Relaxation rate of a facilitated spin chain with additive rates

In equilibrium the sites of an infinite chain independently hold 0 or 1, with probabilities 1/3 and 2/3. Site i is redrawn at a rate equal to the number of the sets {i + 2} and {i − 2, i − 1} that hold only 1's. Bound the generator's gap Δ.

All bounds are rounded outwards (lower ones down, upper ones up). The percentage width comes from the printed bounds.

Minus the generator is H = Σhᵢ, where hᵢ = g(1 − average over site i), and the rate g depends on the context, which is written with a dot for that site. A site with 11 on its right is always mobile, so that string can spread to free any site, and only constants are invariant.

On 2 free sites (in parentheses) between fixed ones, the slowest blocks of H are
00(00,01)01 (and 9 more with this spectrum): [[2,−2], [−1,1]]/3, eigenvalues 0, 1
00(00,01,10,11)11 (and 1 more with this spectrum): [[4,−2,−2,0], [−1,3,0,−2], [−1,0,3,−2], [0,−1,−1,2]]/3, eigenvalues 0, 1 (×2), 2
01(00,01,10,11)10 (and 1 more with this spectrum): [[2,0,−2,0], [0,2,0,−2], [−1,0,3,−2], [0,−1,−1,2]]/3, characteristic polynomial x(x − 1)(3x² − 6x + 2), eigenvalues 0, (3 − √3)/3, 1, (3 + √3)/3
01(00,01,10,11)11 (and 1 more with this spectrum): [[4,−2,−2,0], [−1,3,0,−2], [−1,0,5,−4], [0,−1,−2,3]]/3, characteristic polynomial x(x − 1)(3x² − 12x + 11), eigenvalues 0, 1, (6 − √3)/3, (6 + √3)/3
11(00,01,10,11)10: [[4,0,−4,0], [0,4,0,−4], [−2,0,4,−2], [0,−2,−1,3]]/3, characteristic polynomial x(x − 2)(3x² − 9x + 4), eigenvalues 0, (9 − √33)/6, 2, (9 + √33)/6

On 3 free sites, the slowest blocks of H are
01(000,001,010,011,100,101,110,111)01: [[2,−2,0,0,0,0,0,0], [−1,3,0,0,0,−2,0,0], [0,0,2,−2,0,0,0,0], [0,0,−1,3,0,0,0,−2], [0,0,0,0,4,−2,−2,0], [0,−1,0,0,−1,4,0,−2], [0,0,0,0,−1,0,5,−4], [0,0,0,−1,0,−1,−2,4]]/3, characteristic polynomial x(x − 1)(243x⁶ − 1944x⁵ + 5967x⁴ − 8874x³ + 6576x² − 2216x + 264), eigenvalues 0, 0.267, 0.444, 1, 1.23, …
11(000,001,010,011,100,101,110,111)00: [[2,0,0,0,−2,0,0,0], [0,4,0,0,0,−4,0,0], [0,0,2,0,0,0,−2,0], [0,0,0,4,0,0,0,−4], [−1,0,0,0,3,0,−2,0], [0,−2,0,0,0,4,0,−2], [0,0,−1,0,−1,0,4,−2], [0,0,0,−2,0,−1,−1,4]]/3, characteristic polynomial x(243x⁷ − 2187x⁶ + 7830x⁵ − 14274x⁴ + 14112x³ − 7476x² + 1952x − 192), eigenvalues 0, 0.245, 0.464, 0.611, 1.15, …

Upper bounds. A test function Σₓe^(ikx)uₓ gives Δ ≤ f/S, its Dirichlet form over its variance, per site. Below, [w] is 1 where the string w occurs and 0 elsewhere. For u = [010] at k = π, f sums probability × rate × |change|² over one direction of each move that contributes: 0(1→0)01 4/81 × 1/3 × 1; 01(1→0)01 8/243 × 1/3 × 1; 01(1→0)11 16/243 × 1/3 × 1; 11(1→0)10 16/243 × 1/3 × 1. S is the Fourier sum of the covariances at all distances, and both come from unrounded values. The best few distinct bounds from each length of string, with k the best multiple of π/2 or π/3 for each u:
u | mean | covariance at distance 0, 1, … | k | S | f | Δ ≤
[0] | 1/3 | 2/9 | 0 | 2/9 | 20/81 | 10/9
[00] | 1/9 | 8/81, 2/81 | 0 | 4/27 | 40/243 | 10/9
[01] | 2/9 | 14/81, −4/81 | π | 22/81 | 68/243 | 34/33
[000] | 1/27 | 26/729, 8/729, 2/729 | 0 | 46/729 | 40/729 | 20/23
[010] | 2/27 | 50/729, −4/729, 8/729 | π | 74/729 | 52/729 | 26/37
[0000] | 1/81 | 80/6561, 26/6561, 8/6561, 2/6561 | 0 | 152/6561 | 40/2187 | 15/19
[00000] | 1/243 | 242/59049, 80/59049, 26/59049, 8/59049, … | 0 | 158/19683 | 40/6561 | 60/79
[000000] | 1/729 | 0.00137, 0.000455, 80/531441, 26/531441, … | 0 | 1444/531441 | 40/19683 | 270/361
Optimizing u on 2, 3, 7, 9 sites (2, 4, 64, 256 parameters, 0.3 s) gives Δ ≤ 1.02, 0.539, 0.306, 0.269 at k = 0, π, π, π.

Lower bounds. Let εₘ be the least nonzero level of m consecutive terms with the worst fixed boundary. Terms more than 2 apart commute, so their products are ≥ 0, and ‖h‖ ≤ 2. Squaring the block and adding its translates, as Knabe did, then gives Δ ≥ (mεₘ − 2² × 2)/(m − 2), which no length below makes positive. More flexibly, a semidefinite program makes Σᵢⱼhᵢhⱼ/(m − |i − j|) − γΣhᵢ/m + Y⊗1 − 1⊗Y ≥ 0 on the block, where Y acts on the excited states of m − 1 terms, within each class of strings that they connect. Over all translates Y cancels and only distant products are missing, so H² ≥ γH and Δ ≥ γ.
m | largest matrix | εₘ ≥ | that boundary | unknowns in Y | γ | seconds
3 | 8 | 0.2445 | 11…00 | 59 | fails (≈ −0.27) | 0.04
4 | 16 | 0.1657 | 11…00 | 319 | fails (≈ −0.15) | 0.07
5 | 32 | 0.1329 | 11…00 | 1463 | 0.0495 | 1
6 | 64 | 0.1115 | 11…00 | 6543 | 0.0535 | 36
7 | 128 | 0.0987 | 11…00 | – | not run | 0.1
8 | 256 | 0.0895 | 11…00 | – | not run | 0.5

What mattered at m = 5. Each version of that inequality is limited by a worst block state (uncertified), whose products at distance 0, 1, … add up to about the best γ, in units of its energy. With Y = 0 it has 25, 19, 30, 14, 12% of its energy on successive terms, whereas Y forces equal shares.
version | % of its energy in the leading contexts | products by distance | γ
Y = 0 | 00·01: 31, 11·10: 26, 01·01: 24, 01·11: 8, the rest: 11 | 1.023, −0.304, −0.997, 0.013, 0.020 | none
no products beyond distance 2 | 00·01: 45, 10·01: 21, 11·10: 10, 01·01: 9, the rest: 15 | 1.022, −0.123, −1.054 | none
full | 11·00: 41, 11·10: 38, 01·11: 5, 11·01: 4, the rest: 12 | 1.0757, −0.4444, −0.6325, 0.0364, 0.0143 | 0.0495

So 0.0535 ≤ Δ ≤ 0.269, a width of 80% of the upper bound.